A few dressed operators in place of all of T1 and T2: 4 electrons in 6 orbitals of cyanoacetylene with its C1–C2–C3 angle at 85°

Cyanoacetylene (C₃HN, SMILES C#CC#N, with its heavy atoms numbered from the left), with its C1–C2–C3 angle set to 85°. It lies in the xy plane. Bond lengths in Å: C1–C2 1.20. We keep 4 electrons in 6 localized RHF/6-31G orbitals, and freeze the other 22. Filled in the mean field: 1 = πz(C1–C2), 2 = sp(C2). Empty: 3 = π*(C1–C2), 4 = πz*(C1–C2), 5 = outer sp(C2), 6 = outer πz(C1–C2). Outer orbitals lie beyond the valence shells.

H = Σ h_pq E_pq + ½ Σ (pq|rs)(E_pq E_rs − δ_qr E_ps), where E_pq = a_p†a_q + b_p†b_q, and a and b annihilate up and down electrons. Our bounds are for this finite model, defined by these rounded integrals, with h_pq = h_qp, (pq|rs) = (qp|rs) = (rs|pq) and all others zero. Repulsion integrals under 8 were replaced by their mean field. All energies are in millihartree.
h11 = −1730, h22 = −1788, h33 = −1409, h44 = −1445, h55 = −730, h66 = −685, h14 = 139, h16 = 205, h23 = 34, h25 = 221, h35 = −40, h46 = −57
(11|11) = 475, (11|22) = 388, (11|33) = 451, (11|44) = 473, (11|55) = 331, (11|66) = 410, (22|22) = 541, (22|33) = 386, (22|44) = 464, (22|55) = 491, (22|66) = 313, (33|33) = 540, (33|44) = 445, (33|55) = 318, (33|66) = 406, (44|44) = 524, (44|55) = 408, (44|66) = 393, (55|55) = 493, (55|66) = 271, (66|66) = 396
(12|12) = 23, (13|13) = 17, (14|14) = 131, (16|16) = 63, (23|23) = 74, (24|24) = 50, (25|25) = 88, (34|34) = 18, (35|35) = 21, (36|36) = 9, (45|45) = 16, (46|46) = 52, (56|56) = 10
(11|14) = 23, (11|16) = −83, (11|23) = 23, (11|25) = −57, (11|35) = 25, (11|46) = −32, (22|14) = −94, (22|16) = −61, (22|23) = −81, (22|25) = −107, (22|35) = 54, (22|46) = 23, (33|14) = 61, (33|16) = −95, (33|23) = 56, (33|25) = −54, (33|35) = 21, (33|46) = −53, (44|14) = −42, (44|16) = −92, (44|23) = −17, (44|25) = −91, (44|35) = 42, (55|14) = −102, (55|16) = −42, (55|23) = −94, (55|25) = −83, (55|35) = 46, (55|46) = 30, (66|14) = 55, (66|16) = −59, (66|23) = 37, (66|25) = −33, (66|35) = 14, (66|46) = −40
(12|24) = −26, (12|34) = 15, (12|56) = 10, (13|24) = 14, (13|34) = 8, (14|16) = −17, (14|23) = 71, (14|25) = 39, (14|35) = −23, (14|46) = −62, (15|45) = −10, (16|23) = −14, (16|25) = 24, (16|35) = −10, (16|46) = 28, (23|25) = 31, (23|35) = −20, (23|46) = −34, (24|34) = −12, (24|45) = −11, (24|56) = −18, (25|35) = −40, (25|46) = −25, (35|46) = 12

Can we bound the energy E of the lowest singlet to within 0.2 with a few well-chosen sums of cubic operators? The variational 2-RDM (two-electron reduced density matrix) lower bound, or bootstrap, is a semidefinite program. Its unknowns are the one- and two-body moments (expectation values), and it minimizes ⟨H⟩ under conditions that the true state meets. The moments that it finds, the minimizer, need not be those of any state. They can be taken real, and averaged over spin rotations and the changes of orbitals' signs that leave H unchanged. We start with the sum rules ⟨N⟩ = 4, ⟨E_pq N⟩ = 4⟨E_pq⟩ and ⟨S²⟩ = 0, and with ⟨O†O⟩ ≥ 0 for every O that removes two electrons (the P condition), adds two (Q) or moves one (G). The three-index conditions T1 and T2 are large, so we impose them only on a few chosen operators, such as eigenvectors of their matrices at the current minimizer. Each can give a separate inequality, or a row of a small matrix, which covers their combinations too. At each step we try further conditions, shortlist them by their results, and from that list keep the cheapest that meets the target, or else the cheapest that gains at least nine tenths as much as the best.

For orbital 1, say, α1 = a1†a1, β1 = b1†b1, α1′ = 1 − α1, n1 = E11, m1 = 2 − n1, S1 is its spin, and d1 projects on double occupation. A configuration lists the number of electrons in each orbital. The upper bound comes from a trial state, here the lowest singlet eigenvector, at −4569.457. Its main configurations, with their weights rounded down, are 220000 93.6%, 111100 2.0%, 020200 1.5%, 211000 0.89%, 202000 0.60%, 200200 0.28%. Numbers are computed in floating point unless they are called proved. Proved bounds are rounded outwards. Unproved energies and gains can be off by 1 in their last digit, as we round them so that they add up. Working uses the printed numbers, an expectation value given without working uses the unrounded moments, and a 0 may be a small number rounded.

Step 1. P, Q and G give −4572.675, which leaves a gap of 3.218. We show a few of the moments, rounded, in units of 10⁻⁴. We mostly pick ones that differ a lot from the trial state's, or that a test below depends on.
moment | meaning | trial state | minimizer
d4 | πz*(C1–C2) doubly occupied | 193 | 232
m1 | holes in πz(C1–C2) | 613 | 701
m1m2 | holes in πz(C1–C2) times holes in sp(C2) | 256 | 410
m2n3 | holes in sp(C2) times electrons in π*(C1–C2) | 586 | 767
E41 | an electron from πz(C1–C2) to πz*(C1–C2) | −740 | −746
E41² | a pair from πz(C1–C2) to πz*(C1–C2) | −2493 | −2668
E41n4 | an electron from πz(C1–C2) to πz*(C1–C2), times electrons in πz*(C1–C2) | 111 | 178
Against the trial state, the minimizer changes the terms of H that move no electrons by +7.06. Among the others, it saves most on moving an electron from πz(C1–C2) to πz*(C1–C2) (−3.11), then a pair from πz(C1–C2) to πz*(C1–C2) (−2.28), then a pair from sp(C2) to π*(C1–C2) (−2.00).
With K = n3 + n4 + n5 + n6 electrons excited, ⟨K(K − 1)⟩/⟨K⟩ would be 1 for double excitations alone. It is 0.96 in the trial state and 1.22 in the minimizer, whose excitations come in larger bunches.

Erdahl's T1 condition is ⟨O†O + OO†⟩ ≥ 0 for any sum O of products of three annihilators. The three-body terms cancel. T2 is like T1, but for products of a creator followed by two annihilators.
We count one eigenvector for each spin multiplet, and mark the quartets with a star. T1's lowest eigenvalues are −69, −48, −47, −21, −21, −20, −11, −10, −10, −5.9. T2's lowest eigenvalues are −105, −90, −87, −76, −75*, −69, −58, −57, −54*, −53. The lowest eigenvector of T2 begins 0.54 a2†b1a1 − 0.38 a2†a4b1 + 0.33 a2†b4a1 − 0.27 a3†a4b1 + 0.22 a4†a4b3. These terms carry 67% of its weight, and on their own give ⟨O†O + OO†⟩ = 6, so the small terms are what makes it negative.

To find the numbered tests, we scan thousands of simple three-index inequalities at the minimizer, and pick a few that it breaks, favouring short ones with a large estimated gain.

(1) This tests the amplitude for moving an electron from πz(C1–C2) to πz*(C1–C2) with the T2 operators u = b4†a3a4, v = b4†a1a3 and w = b4†a2a4, writing (u,v) for ⟨u†v + vu†⟩.
(u,u) = ⟨α3α4β4′ + α3′α4′β4⟩ = ⟨½ n4 − d4 + ⅔ S3·S4⟩ = ½(675) − 232 + ⅔(−74) ≈ 56
(v,v) = ⟨α1α3β4′ + α1′α3′β4⟩ = ⟨½ n3 − ¼ m1n3 + ¼ m1n4 − ¼ n3n4 + ⅓ S1·S3 + ⅓ S1·S4 + ⅓ S3·S4⟩ = ½(531) − ¼(353) + ¼(1098) − ¼(346) + ⅓(38) + ⅓(−147) + ⅓(−74) ≈ 304
(w,w) = ⟨α2α4β4′ + α2′α4′β4⟩ = ⟨½ n4 − d4 + ⅔ S2·S4⟩ = ½(675) − 232 + ⅔(57) = 143.5
(u,v) = ⟨−a4†a1α3 + a4†a1β4⟩ = ⟨½ E41n4 − ⅙ E41n3 + ⅙ E31E43⟩ = ½(178) − ⅙(−261) + ⅙(34) ≈ 138
(u,w) = ⟨a3†a2α4 − a3†a2β4⟩ = ⟨−⅙ E32n4 − ⅓ E42E34⟩ = −⅙(20) − ⅓(20) = −10
(v,w) = ⟨a2†a4†a3a1⟩ = ⟨⅙ E21E43 − ⅙ E41E23⟩ = ⅙(−444) − ⅙(530) ≈ −162
For O = 3u − 2v − 2w, (O,O) = 9(56) + 4(304) + 4(143.5) − 12(138) − 12(−10) + 8(−162) = −538, which is impossible. The trial state gives 229. Mixing in 538/767 ≈ 70% of the trial state would repair it, so alone it can close at most that much of the gap.

T2′ extends T2 by letting each of its two squares add its own single annihilators, on any of the same orbitals, to O. Three sets in braces give the orbitals for each of O's three factors. Eigenvectors halfway to the trial state are taken at the mean of its moments and the minimizer's. Hastings's perturbative operators are [T, a_p] for empty p and [T†, a_p] for filled p, where T = ½ Σ (pi|qj) E_pi E_qj/(ε_i + ε_j − ε_p − ε_q), over filled i, j and empty p, q, has the double excitations of first-order perturbation theory, and ε is the diagonal of the Fock matrix.
A condition's cost is its number of Lagrange multipliers: one for an equation or inequality, and r(r + 1)/2 for each spin block with r rows, which makes 2034 for P, Q and G. Its gain is the rise in the bound when we add it and solve again.
To search for good orbitals for a type of condition, we estimate the gains of many choices, solve with up to three of the most promising, and list the best. Other candidates may just take the orbitals of a numbered test. In all we solve with 14 conditions, and list 12.
condition | cost | gain
lowest T1 eigenvector | 1 | 0.612
lowest T2 eigenvector | 1 | 0.620
(1) alone | 1 | 0.263
8 lowest T1 eigenvectors as separate inequalities | 8 | 0.706
8 lowest T2 eigenvectors as separate inequalities | 8 | 0.969
8 lowest T2 eigenvectors halfway to the trial state as one matrix | 24 | 1.082
8 lowest T2 eigenvectors as one matrix | 29 | 1.044
8 lowest T1 eigenvectors as one matrix | 36 | 0.993
T2 on {1,4}†{4}{2,3,5} | 99 | 0.461
14 lowest T1 eigenvectors as one matrix | 105 | 1.208
T2′ on the commutators [H, a_p] | 171 | 0.000
T2′ on the perturbative operators | 171 | 0.000
We keep the 14 lowest T1 eigenvectors as one matrix, and the gap falls to 2.010.

Step 2.
moment | meaning | trial state | minimizer
d6 | outer πz(C1–C2) doubly occupied | 8 | 12
n3 | electrons in π*(C1–C2) | 452 | 493
S2·S3 | spin correlation of sp(C2) and π*(C1–C2) | −187 | −211
S2·S6 | spin correlation of sp(C2) and outer πz(C1–C2) | −1 | −3
E41E32 | electrons from πz(C1–C2) to πz*(C1–C2) and from sp(C2) to π*(C1–C2) | −2510 | −2696

T1's lowest eigenvalues are −13, −8.1, −7.2, −6.8, −5.8, −4.8, −2.8, −1.3, −1.1. T2's lowest eigenvalues are −25, −23, −23, −22, −20, −20, −19, −18, −17, −17*. The lowest eigenvector of T2 begins 0.31 a2†b3a1 − 0.30 a3†b3a1 + 0.26 a1†a4b1 − 0.25 a3†a4b3 + 0.25 b4†b4b1. These terms carry 38% of its weight, and on their own give ⟨O†O + OO†⟩ = 50.

(2) This tests the amplitude for moving two electrons from πz(C1–C2) and outer sp(C2) to sp(C2) and outer πz(C1–C2) with the T2 operators u = b6†a2a6, v = b6†a1a5 and w = b6†a1a3.
(u,u) = ⟨α2α6β6′ + α2′α6′β6⟩ = ⟨½ n6 − d6 + ⅔ S2·S6⟩ = 3
(v,v) = ⟨α1α5β6′ + α1′α5′β6⟩ = ⟨½ n5 − ¼ m1n5 + ¼ m1n6 − ¼ n5n6 + ⅓ S1·S5 + ⅓ S1·S6 + ⅓ S5·S6⟩ = 28
(w,w) = ⟨α1α3β6′ + α1′α3′β6⟩ = ⟨½ n3 − ¼ m1n3 + ¼ m1n6 − ¼ n3n6 + ⅓ S1·S3 + ⅓ S1·S6 + ⅓ S3·S6⟩ = 199
(u,v) = ⟨a2†a6†a5a1⟩ = ⟨⅙ E21E65 − ⅙ E61E25⟩ = −8
(u,w) = ⟨a2†a6†a3a1⟩ = ⟨⅙ E21E63 − ⅙ E61E23⟩ = 16
(v,w) = ⟨a5†a3 − a5†a3α1′ − a5†a3β6⟩ = ⟨½ E53 − ⅙ E53m1 − ⅓ E53n6 − ⅙ E51E13 − ⅙ E63E56⟩ = 26
For O = 7u + 3v − w, (O,O) = 49(3) + 9(28) + 199 + 42(−8) − 14(16) − 6(26) = −118, which is impossible. The trial state gives 65.

We solve with 12 conditions, and list 10.
condition | cost | gain
lowest T1 eigenvector | 1 | 0.087
lowest T2 eigenvector | 1 | 0.145
(2) with any coefficients | 6 | 0.027
8 lowest T1 eigenvectors as separate inequalities | 8 | 0.180
8 lowest T2 eigenvectors as separate inequalities | 8 | 0.541
8 lowest T2 eigenvectors halfway to the trial state as one matrix | 29 | 0.736
8 lowest T1 eigenvectors as one matrix | 36 | 0.244
8 lowest T2 eigenvectors as one matrix | 36 | 0.624
T2 on {1,4}†{3}{1,4,6} | 99 | 0.018
8 lowest T1 eigenvectors in one matrix with those kept | 253 | 0.389
We keep the 8 lowest T2 eigenvectors halfway to the trial state as one matrix, and the gap falls to 1.274.

Step 3. The unit is now 10⁻⁵.
moment | meaning | trial state | minimizer
d6 | outer πz(C1–C2) doubly occupied | 83 | 119
m1m2 | holes in πz(C1–C2) times holes in sp(C2) | 2556 | 2921
S2·S3 | spin correlation of sp(C2) and π*(C1–C2) | −1873 | −1973
E41E32 | electrons from πz(C1–C2) to πz*(C1–C2) and from sp(C2) to π*(C1–C2) | −25097 | −26735
E61E46 | electrons from πz(C1–C2) to outer πz(C1–C2) and from outer πz(C1–C2) to πz*(C1–C2) | −26 | −34

T1's lowest eigenvalues are −73, −67, −47, −42, −15, −5.6, −0.7. T2's lowest eigenvalues are −179, −148, −134, −116, −111, −109, −106, −101, −97*, −97. The lowest eigenvector of T2 begins 0.41 a4†b3a2 − 0.37 a2†a4b2 − 0.31 a4†b4a4 − 0.27 a4†a4b1 + 0.25 b4†b3b2. These terms carry 54% of its weight, and on their own give ⟨O†O + OO†⟩ = 816.

(3) This tests the amplitude for moving an electron from πz(C1–C2) to πz*(C1–C2) with the T2 operators u = b6†a1a6, v = b6†a4a6 and w = b4†a4a6.
(u,u) = ⟨α1α6β6′ + α1′α6′β6⟩ = ⟨½ n6 − d6 + ⅔ S1·S6⟩ = ½(333) − 119 + ⅔(−66) = 3.5
(v,v) = ⟨α4α6β6′ + α4′α6′β6⟩ = ⟨½ n6 − d6 + ⅔ S4·S6⟩ = ½(333) − 119 + ⅔(−24) = 31.5
(w,w) = ⟨α4β4′α6 + α4′β4α6′⟩ = ⟨½ n4 − d4 + ⅔ S4·S6⟩ = ½(6374) − 1929 + ⅔(−24) = 1242
(u,v) = ⟨a4†a1α6 − a4†a1β6⟩ = ⟨−⅙ E41n6 − ⅓ E61E46⟩ = −⅙(−27) − ⅓(−34) ≈ 15.8
(u,w) = ⟨−a4†b6†b4a1⟩ = ⟨−⅙ E61n4 − ⅓ E41E64⟩ = −⅙(39) − ⅓(175) ≈ −65
(v,w) = ⟨b6†b4 − b6†b4α4 − b6†b4α6⟩ = ⟨½ E64 − ½ E64n6 − ½ n4E64⟩ = ½(−150) − ½(−55) − ½(−99) = 2
For O = 18u − 7v + w, (O,O) = 324(3.5) + 49(31.5) + 1242 − 252(15.8) + 36(−65) − 14(2) ≈ −2430, which is impossible. The trial state gives 3355. So alone it can close at most 2430/5785 ≈ 42% of the gap.

condition | cost | gain
(3) alone | 1 | 0.004
7 lowest T1 eigenvectors as separate inequalities | 7 | 0.047
8 lowest T2 eigenvectors as separate inequalities | 8 | 0.166
4 lowest T1 eigenvectors halfway to the trial state as one matrix | 10 | 0.046
7 lowest T1 eigenvectors as one matrix | 28 | 0.082
8 lowest T2 eigenvectors halfway to the trial state as one matrix | 29 | 0.317
T2 on {6}†{1,4}{4,6} | 34 | 0.002
8 lowest T2 eigenvectors as one matrix | 36 | 0.236
8 lowest T2 eigenvectors in one matrix with those kept | 121 | 0.293
7 lowest T1 eigenvectors in one matrix with those kept | 231 | 0.141
We keep the 8 lowest T2 eigenvectors halfway to the trial state as one matrix, and the gap falls to 0.957.

Step 4.
moment | meaning | trial state | minimizer
d6 | outer πz(C1–C2) doubly occupied | 83 | 117
m1 | holes in πz(C1–C2) | 6135 | 6558
S1·S2 | spin correlation of πz(C1–C2) and sp(C2) | −825 | −977
S5·S6 | spin correlation of outer sp(C2) and outer πz(C1–C2) | 0 | 20
E41 | an electron from πz(C1–C2) to πz*(C1–C2) | −7400 | −7963
Against the trial state, the minimizer changes the terms of H that move no electrons by +3.40. Among the others, it saves most on moving an electron from πz(C1–C2) to πz*(C1–C2) (−1.23), then a pair from πz(C1–C2) to πz*(C1–C2) (−1.11), then a pair from sp(C2) to π*(C1–C2) (−0.61).

T1's lowest eigenvalues are −49, −34, −31, −24, −8.0, −2.8. T2's lowest eigenvalues are −86, −82, −80, −72, −68, −65*, −63*, −62, −58, −56. The lowest eigenvector of T2 begins 0.46 b3†b3b2 + 0.29 a3†a3b2 − 0.22 a1†a2b1 + 0.21 a1†a4b2 − 0.20 a1†a3b1. These terms carry 43% of its weight, and on their own give ⟨O†O + OO†⟩ = 1044.

(4) This tests the amplitude for moving an electron from πz(C1–C2) to πz*(C1–C2) with the T2 operators u = b6†a1a6, v = b6†a4a6 and w = b5†a1a5.
(u,u) = ⟨α1α6β6′ + α1′α6′β6⟩ = ⟨½ n6 − d6 + ⅔ S1·S6⟩ = ½(323) − 117 + ⅔(−67) ≈ −0.2, which is already impossible
(v,v) = ⟨α4α6β6′ + α4′α6′β6⟩ = ⟨½ n6 − d6 + ⅔ S4·S6⟩ = ½(323) − 117 + ⅔(−16) ≈ 34
(w,w) = ⟨α1α5β5′ + α1′α5′β5⟩ = ⟨½ n5 − d5 + ⅔ S1·S5⟩ = ½(543) − 170 + ⅔(−9) = 95.5
(u,v) = ⟨a4†a1α6 − a4†a1β6⟩ = ⟨−⅙ E41n6 − ⅓ E61E46⟩ = −⅙(−25) − ⅓(−32) ≈ 14.8
(u,w) = ⟨−a5†b6†b5a6⟩ = ⟨⅔ S5·S6⟩ = ⅔(20) ≈ 13.3
(v,w) = 0
For O = 6u − 2v − w, (O,O) = 36(−0.2) + 4(34) + 95.5 − 24(14.8) − 12(13.3) + 4(0) = −290.5, which is impossible. The trial state gives 627. So alone it can close at most 290.5/917.5 ≈ 32% of the gap.

We solve with 11 conditions, and list 9.
condition | cost | gain
(4) alone | 1 | 0.005
6 lowest T1 eigenvectors as separate inequalities | 6 | 0.031
8 lowest T2 eigenvectors as separate inequalities | 8 | 0.088
6 lowest T1 eigenvectors as one matrix | 21 | 0.049
8 lowest T2 eigenvectors as one matrix | 24 | 0.097
8 lowest T2 eigenvectors halfway to the trial state as one matrix | 24 | 0.142
T2 on {2,5}†{2,3}{2,5} | 126 | 0.021
6 lowest T1 eigenvectors in one matrix with those kept | 210 | 0.064
8 lowest T2 eigenvectors in one matrix with those kept | 220 | 0.223
We keep the 8 lowest T2 eigenvectors in one matrix with those kept, and the gap falls to 0.734.

Step 5.
moment | meaning | trial state | minimizer
d5 | outer sp(C2) doubly occupied | 146 | 170
m2 | holes in sp(C2) | 5505 | 5843
m2n3 | holes in sp(C2) times electrons in π*(C1–C2) | 5858 | 6156
S2·S3 | spin correlation of sp(C2) and π*(C1–C2) | −1873 | −2019
E41E32 | electrons from πz(C1–C2) to πz*(C1–C2) and from sp(C2) to π*(C1–C2) | −25097 | −25909

T1's lowest eigenvalues are −22, −19, −16. T2's lowest eigenvalues are −43, −41, −38, −37, −33, −33, −33, −32*, −30, −29*. The lowest eigenvector of T2 begins 0.30 a2†b1a1 + 0.25 a4†b5a1 + 0.24 a5†b6a1 + 0.22 a5†b4a4 − 0.22 a5†a6b1. These terms carry 31% of its weight, and on their own give ⟨O†O + OO†⟩ = 610.

(5) This tests the amplitude for moving an electron from π*(C1–C2) to outer sp(C2) with the T2 operators u = b5†a2a5, v = b5†a2a3 and w = b5†a1a4.
(u,u) = ⟨α2α5β5′ + α2′α5′β5⟩ = ⟨½ n5 − d5 + ⅔ S2·S5⟩ = 19
(v,v) = ⟨α2α3β5′ + α2′α3′β5⟩ = ⟨½ n3 − ¼ m2n3 + ¼ m2n5 − ¼ n3n5 + ⅓ S2·S3 + ⅓ S2·S5 + ⅓ S3·S5⟩ = 322
(w,w) = ⟨α1α4β5′ + α1′α4′β5⟩ = ⟨½ n4 − ¼ m1n4 + ¼ m1n5 − ¼ n4n5 + ⅓ S1·S4 + ⅓ S1·S5 + ⅓ S4·S5⟩ = 466
(u,v) = ⟨a5†a3 − a5†a3α2′ − a5†a3β5⟩ = ⟨½ E53 − ½ E53n5 − ⅙ E53m2 − ⅙ E52E23⟩ = −71
(u,w) = ⟨a2†a5†a4a1⟩ = ⟨⅙ E21E54 − ⅙ E51E24⟩ = 12
(v,w) = ⟨a1†a4†a3a2⟩ = ⟨⅙ E12E43 − ⅙ E42E13⟩ = −264
For O = 6u + 2v + w, (O,O) = 36(19) + 4(322) + 466 + 24(−71) + 12(12) + 4(−264) = −178, which is impossible. The trial state gives 207. So alone it can close at most 178/385 ≈ 46% of the gap.

We solve with 10 conditions, and list 9.
condition | cost | gain
(5) alone | 1 | 0.004
3 lowest T1 eigenvectors as separate inequalities | 3 | 0.014
3 lowest T1 eigenvectors as one matrix | 6 | 0.021
8 lowest T2 eigenvectors as separate inequalities | 8 | 0.087
8 lowest T2 eigenvectors as one matrix | 29 | 0.101
8 lowest T2 eigenvectors halfway to the trial state as one matrix | 29 | 0.129
T2 on {2,3,5}†{5}{2,3} | 99 | 0.019
3 lowest T1 eigenvectors in one matrix with those kept | 153 | 0.025
8 lowest T2 eigenvectors in one matrix with those kept | 393 | 0.146
We keep the 8 lowest T2 eigenvectors in one matrix with those kept, and the gap falls to 0.588.

Step 6. The unit is now 10⁻⁴.
moment | meaning | trial state | minimizer
n4 | electrons in πz*(C1–C2) | 630 | 603
S1·S4 | spin correlation of πz(C1–C2) and πz*(C1–C2) | −146 | −128
S2·S3 | spin correlation of sp(C2) and π*(C1–C2) | −187 | −170
E52² | a pair from sp(C2) to outer sp(C2) | −744 | −781
E61² | a pair from πz(C1–C2) to outer πz(C1–C2) | −557 | −601

T1's lowest eigenvalues are −2.1, −2.0, −1.0, −0.1. T2's lowest eigenvalues are −3.4, −3.2, −2.8, −2.8, −2.6, −2.6, −2.5*, −2.4*, −2.3, −2.2. The lowest eigenvector of T2 begins 0.30 a3†b4a1 + 0.26 a5†b6a1 − 0.25 a5†a6b1 + 0.24 a2†b1a1 + 0.19 a4†b5a1. These terms carry 31% of its weight, and on their own give ⟨O†O + OO†⟩ = 26.

condition | cost | gain
2 lowest T1 eigenvectors halfway to the trial state as one matrix | 3 | 0.017
4 lowest T1 eigenvectors as separate inequalities | 4 | 0.015
8 lowest T2 eigenvectors as separate inequalities | 8 | 0.043
4 lowest T1 eigenvectors as one matrix | 10 | 0.017
8 lowest T2 eigenvectors as one matrix | 24 | 0.066
8 lowest T2 eigenvectors halfway to the trial state as one matrix | 24 | 0.084
4 lowest T1 eigenvectors in one matrix with those kept | 171 | 0.018
8 lowest T2 eigenvectors in one matrix with those kept | 589 | 0.110
We keep the 8 lowest T2 eigenvectors in one matrix with those kept, and the gap falls to 0.478.

We stop here, at our limit of six steps.

These six additions cost 1365, and fall short of the target. Leaving out each addition in turn would lose 0.000, 0.000, 0.000, 0.000, 0.000 and 0.110. For comparison, P, Q and G would leave 1.418 with all of T1 at a cost of 2695, or 0.079 with all of T2′ at a cost of 30201.

For the conditions that we kept, the Lagrange multipliers write H as a constant plus terms with nonnegative expectation values (a sum-of-squares certificate, too long to print). Rounding them and the trial state, checking in exact arithmetic and rounding the result outwards proves −4569.936 ≤ E ≤ −4569.456.
Evaluating the certificate in the trial state shows where the remaining gap is, rounded so as to add up: 0.050 in P, 0.186 in G, 0.016 in step 5's addition and 0.226 in step 6's addition. The other conditions have under 0.001 each.